Casimir bounds for a Heisenberg magnet on an infinite orthogonal-dimer chain

Site i has spin sᵢ and spin vector Sᵢ (ħ = 1). H is the sum of h over all shifts of the site numbers by multiples of 4. Enclose the ground-state energy per cell, e₀, for
  (a) h = S₁·S₂ + S₁·S₃ + S₂·S₃ + 2S₂·S₄ + 2S₃·S₄ + 2S₄·S₅, with all spins 1/2
  (b) h = 3S₁·S₂ + 3S₁·S₃ + 3S₂·S₃ + 4S₂·S₄ + 4S₃·S₄ + 3S₄·S₅, with all spins 1/2
  (c) h = 3S₁·S₂ + 3S₁·S₃ + 2S₂·S₃ + S₂·S₄ + S₃·S₄ + 3S₄·S₅, with all spins 3/2

Bounds are rounded outwards (lower ones down, upper ones up). Percentages come from the rounded numbers as printed.

(a) Giving each term its own lowest eigenvalue, e₀ ≥ −27/4. Larger blocks can do better, and the addition of angular momenta solves some of them. Translates of a term count as the same term.

If the spins of two groups of sites add up to p ≥ q, the scalar product of their spin vectors is at least −q(p + 1). Allowing stars (a site with some of its neighbours), write h as the sum of the left sides in
  (1/2)S₅·(S₄ + S₆ + S₇) ≥ −(1/2)·(1/2)·(5/2) = −5/8
  (1/2)S₂·(S₁ + S₃ + S₄) ≥ −5/8
  (1/2)S₃·(S₁ + S₂ + S₄) ≥ −5/8
  (3/2)S₄·(S₂ + S₃ + S₅) ≥ −(3/2)·(1/2)·(5/2) = −15/8
The shared terms add up: 1/2 + 3/2 = 2 for S₄·S₅, S₂·S₄, S₃·S₄; 1/2 + 1/2 = 1 for S₁·S₂, S₁·S₃, S₂·S₃. So e₀ ≥ −15/4 = −3.75.

Over all pairs of a group with total spin S, Σ Sᵢ·Sⱼ = [S(S+1) − Σ sᵢ(sᵢ+1)]/2. Allowing fully connected groups, write h as the sum of the left sides in
  S₅·(S₄ + S₆ + S₇) ≥ −(1/2)·(5/2) = −5/4
  S₄·(S₂ + S₃ + S₅) ≥ −5/4
  S₂·S₃ + S₂·S₄ + S₃·S₄ ≥ (3/4 − 3·(3/4))/2 = −3/4
Here 1 + 1 = 2 for S₄·S₅, S₂·S₄, S₃·S₄. So e₀ ≥ −13/4 = −3.25. Allowing bipartite blocks (two groups with every bond between them) gains nothing.

For an upper bound, take the state, repeated every four sites, with
  S₁ + S₄ (spin 1) and S₂ + S₃ (spin 1) coupled to spin 0, with scalar product −2
In a group of sites at its largest spin p, Sᵢ acts as sᵢ/p times the group's spin, and an inner bond gives sᵢsⱼ. A bond between separate factors of the state gives ⟨Sᵢᶻ⟩⟨Sⱼᶻ⟩. This gives ⟨h⟩ = −1/2 − 1/2 + 1/4 + 2·(−1/2) + 2·(−1/2) = −11/4 = −2.75.

Hence −3.25 ≤ e₀ ≤ −2.75, a gap of 18% of the trial energy's depth below the spectrum's mean (at 0). A ring of 12 sites gives −2.990 (uncertified).

(b) Term by term, e₀ ≥ −15.

Allowing stars, write h as the sum of the left sides in
  (3/2)S₅·(S₄ + S₆ + S₇) ≥ −15/8
  (3/2)S₂·(S₁ + S₃ + S₄) ≥ −15/8
  (3/2)S₃·(S₁ + S₂ + S₄) ≥ −15/8
  S₄·(S₂ + S₃) ≥ −(1/2)·2 = −1
  (3/2)S₄·(S₂ + S₃ + S₅) ≥ −15/8
Here 3/2 + 3/2 = 3 for S₄·S₅, S₁·S₂, S₁·S₃, S₂·S₃; 3/2 + 1 + 3/2 = 4 for S₂·S₄, S₃·S₄. So e₀ ≥ −17/2 = −8.5.

Allowing fully connected groups, write h as the sum of the left sides in
  S₁·(S₂ + S₃) ≥ −1
  2S₅·(S₄ + S₆ + S₇) ≥ −2·(1/2)·(5/2) = −5/2
  S₄·(S₂ + S₃ + S₅) ≥ −5/4
  3[S₂·S₃ + S₂·S₄ + S₃·S₄] ≥ 3(3/4 − 3·(3/4))/2 = −9/4
Here 1 + 2 = 3 for S₁·S₂, S₁·S₃; 2 + 1 = 3 for S₄·S₅; 1 + 3 = 4 for S₂·S₄, S₃·S₄. So e₀ ≥ −7. Allowing bipartite blocks gains nothing.

For an upper bound, take the state, repeated every four sites, with
  S₁ + S₄ (spin 1) and S₂ + S₃ (spin 1) coupled to spin 0, with scalar product −2
This gives ⟨h⟩ = 3·(−1/2) + 3·(−1/2) + 3·(1/4) + 4·(−1/2) + 4·(−1/2) = −25/4 = −6.25.

Hence −7 ≤ e₀ ≤ −6.25, a gap of 12% of the trial energy's depth below the spectrum's mean (at 0). A ring of 12 sites gives −6.467.

(c) Term by term, e₀ ≥ −195/4.

Allowing stars, write h as the sum of the left sides in
  S₅·S₄ ≥ −(3/2)·(5/2) = −15/4
  2S₅·(S₄ + S₆ + S₇) ≥ −2·(3/2)·(11/2) = −33/2
  S₂·(S₁ + S₃ + S₄) ≥ −(3/2)·(11/2) = −33/4
  S₃·(S₁ + S₂ + S₄) ≥ −33/4
Here 1 + 2 = 3 for S₄·S₅; 2 + 1 = 3 for S₁·S₂, S₁·S₃; 1 + 1 = 2 for S₂·S₃. So e₀ ≥ −147/4 = −36.75.

Allowing fully connected groups, write h as the sum of the left sides in
  S₅·S₄ ≥ −15/4
  2S₅·(S₄ + S₆ + S₇) ≥ −33/2
  S₁·S₂ + S₁·S₃ + S₂·S₃ ≥ (3/4 − 3·(15/4))/2 = −21/4
  S₂·S₃ + S₂·S₄ + S₃·S₄ ≥ −21/4
Here 1 + 2 = 3 for S₄·S₅; 2 + 1 = 3 for S₁·S₂, S₁·S₃; 1 + 1 = 2 for S₂·S₃. So e₀ ≥ −123/4 = −30.75. Allowing bipartite blocks gains nothing.

For an upper bound, take the state, repeated every eight sites, with
  S₅ and S₄ + S₆ + S₇ (spin 9/2) coupled to spin 3 down, with scalar product −33/4 and ⟨S₄ᶻ⟩ = ⟨S₆ᶻ⟩ = ⟨S₇ᶻ⟩ = −11/8, ⟨S₅ᶻ⟩ = 9/8
  S₈ + S₁₀ + S₁₁ (spin 9/2) and S₉ coupled to spin 3 up, with scalar product −33/4 and ⟨S₈ᶻ⟩ = ⟨S₁₀ᶻ⟩ = ⟨S₁₁ᶻ⟩ = 11/8, ⟨S₉ᶻ⟩ = −9/8
The moments follow from a rule: if spins p and q are coupled to total spin S with Sᶻ = S, the first has the mean z component [S(S+1) + p(p+1) − q(q+1)]/(2S + 2). Two cells give e₀ ≤ [3·(−11/4) + 3·(−11/4) + 2·(9/4) + (11/8)·(−11/8) + (11/8)·(−11/8) + 3·(−11/4) + 3·(−11/4) + 3·(−11/4) + 2·(9/4) + (−11/8)·(11/8) + (−11/8)·(11/8) + 3·(−11/4)]/2 = −769/32 ≤ −24.0312.

Hence −30.75 ≤ e₀ ≤ −24.0312, a gap of 28% of the trial energy's depth below the spectrum's mean (at 0).